Two-mode Dicke model of 2 + 2 qubits with a diamagnetic term

Qubits with Pauli matrices X, Y, Z form groups of N = 2 and 2, and Σₛ sums over group s. They couple to two untruncated modes through q = a + a†, q′ = b + b† and yₛ = ΣₛXᵢ/√Nₛ. In units of a's quantum,
H = a†a + 4b†b + 0.75Σ₁Zᵢ + Σ₂Zᵢ + 0.1q² + 0.6qy₁ + 0.3qy₂ − 0.2q′y₁ + 0.5q′y₂.
Enclose the ground energy E over all spin sectors, and ⟨q²⟩.

Bounds and percentage ranges are rounded outwards (lower ends down, upper ends up), and product states' energies are rounded up. Gaps and percentage errors come from the printed numbers.

With |A|² = A†A, a†a = |a − a†|²/4 + q²/4 − 1/2, so the commuting coordinates x = (q, q′, y₁, y₂) have the potential xᵀKx/4, with K = [1.4, 0, 1.2, 0.6; 0, 4, −0.4, 1; 1.2, −0.4, 0, 0; 0.6, 1, 0, 0]. The qubits' splittings are Δ = 1.5, 2. If each group were an oscillator (Holstein–Primakoff), the squared frequencies would be the eigenvalues of diag(1, 4, 1.5, 2)(K + diag(0, 0, 1.5, 2)), so z⁴ − 23.65z³ + 128.31z² − 205.876z + 31.7472 = 0 and z ≈ 0.172, 2.72, 4.06, 16.7. The unrounded roots estimate E as (Σ√z − 8.5)/2 − 3.5 ≈ −3.6672. A product state with ⟨X⟩ = 0, 0, and each mode in its best Gaussian state, gives E ≤ −3.4083. Ritz's method on 4464 permutation-symmetric states about it gives E ≤ −3.6271, a gain of C ≈ 0.219.

From below, subtract |A|²/4 for one operator A on each mode and each qubit, as if the ground state were a Gaussian in x.
For a: A = (a − a†) + 0.999q − 0.004q′ + 0.521y₁ + 0.211y₂. Its commutator leaves (0.999 − 1)/2 = −0.0005.
For b: A = 2(b − b†) − 0.009q + 1.984q′ − 0.148y₁ + 0.34y₂. Its commutator leaves (3.968 − 4)/2 = −0.016.
For a qubit of group 1: A = −icY + 1.336(X − y₁/√2) + (0.562q − 0.08q′ + 1.219y₁ − 0.02y₂)/√2. Its own X has the weight 1.336 + (1.219 − 1.336)/2 = 1.2775, so c = 1.5/1.2775 ≈ 1.17417 makes the commutator supply 0.75Z. In the sum over the group, Σ(X − y/√N)² = N − y² and its cross terms cancel, so the group costs 2(c² + 1.336²)/4 ≤ 1.5818.
For a qubit of group 2: A = −icY + 1.46(X − y₂/√2) + (0.288q + 0.232q′ − 0.025y₁ + 1.403y₂)/√2. Its own X has the weight 1.46 + (1.403 − 1.46)/2 = 1.4315, so c = 2/1.4315 ≈ 1.3971, and the cost is 2(c² + 1.46²)/4 ≤ 2.0418.
Let W's rows be the linear forms in x that end each A. What is left of K is
K + diag(0, 0, 1.336², 1.46²) − WᵀW = [0.00313, −0.000004, 0.000311, −0.000553; −0.000004, 0.003504, −0.000964, −0.000812; 0.000311, −0.000964, 0.004965, −0.000156; −0.000553, −0.000812, −0.000156, 0.00267].
That is positive semidefinite, with the nonzero pivots 0.0031, 0.0035, 0.0047, 0.0024, so E ≥ −0.0005 − 0.016 − 1.5818 − 2.0418 = −3.6401.

With more digits, and with parts of W left out:
restriction | lower bound | gap/C | time
no x in the modes' A (adiabatic) | −6.001 | 11 | 60 ms
W diagonal | −4.852 | 5.6 | 20 ms
no q or q′ in the qubits' A | −3.848 | 1.0 | 20 ms
no y in the modes' A | −3.844 | 0.99 | 20 ms
no restriction | −3.6359 | 0.040 | 20 ms
The oscillator estimate is too low by 14% to 19% of C.

Re-optimized squares give H + 0.05q² ≥ −3.5718 and H − 0.05q² ≥ −3.7143. Subtracting E ≤ −3.6271 and dividing shows 1.106 ≤ ⟨q²⟩ ≤ 1.744 in the ground state, where a's vacuum has 1.

With one thing changed, and C taken afresh in each row:
change | product state's ⟨X⟩ | its energy | oscillator estimate | E | gap/C
mode–qubit couplings × 0.25 | 0, 0 | −3.408392 | −3.420180 | [−3.420144, −3.420129] | 0.0013
× 0.5 | 0, 0 | −3.40839 | −3.45753 | [−3.45686, −3.45659] | 0.0056
× 0.75 | 0, 0 | −3.4083 | −3.5287 | [−3.5240, −3.5222] | 0.016
× 1.5 | 0.87, 0.599 | −3.849 | unstable | [−4.226, −4.096] | 0.53
× 2 | 0.965, 0.858 | −5.437 | unstable | [−5.745, −5.518] | 2.8
each N × 4 | 0, 0 | −13.9083 | −14.1672 | [−14.1564, −14.1511] | 0.022
each N × 20 | 0, 0 | −69.9083 | −70.1672 | [−70.1648, −70.1630] | 0.0071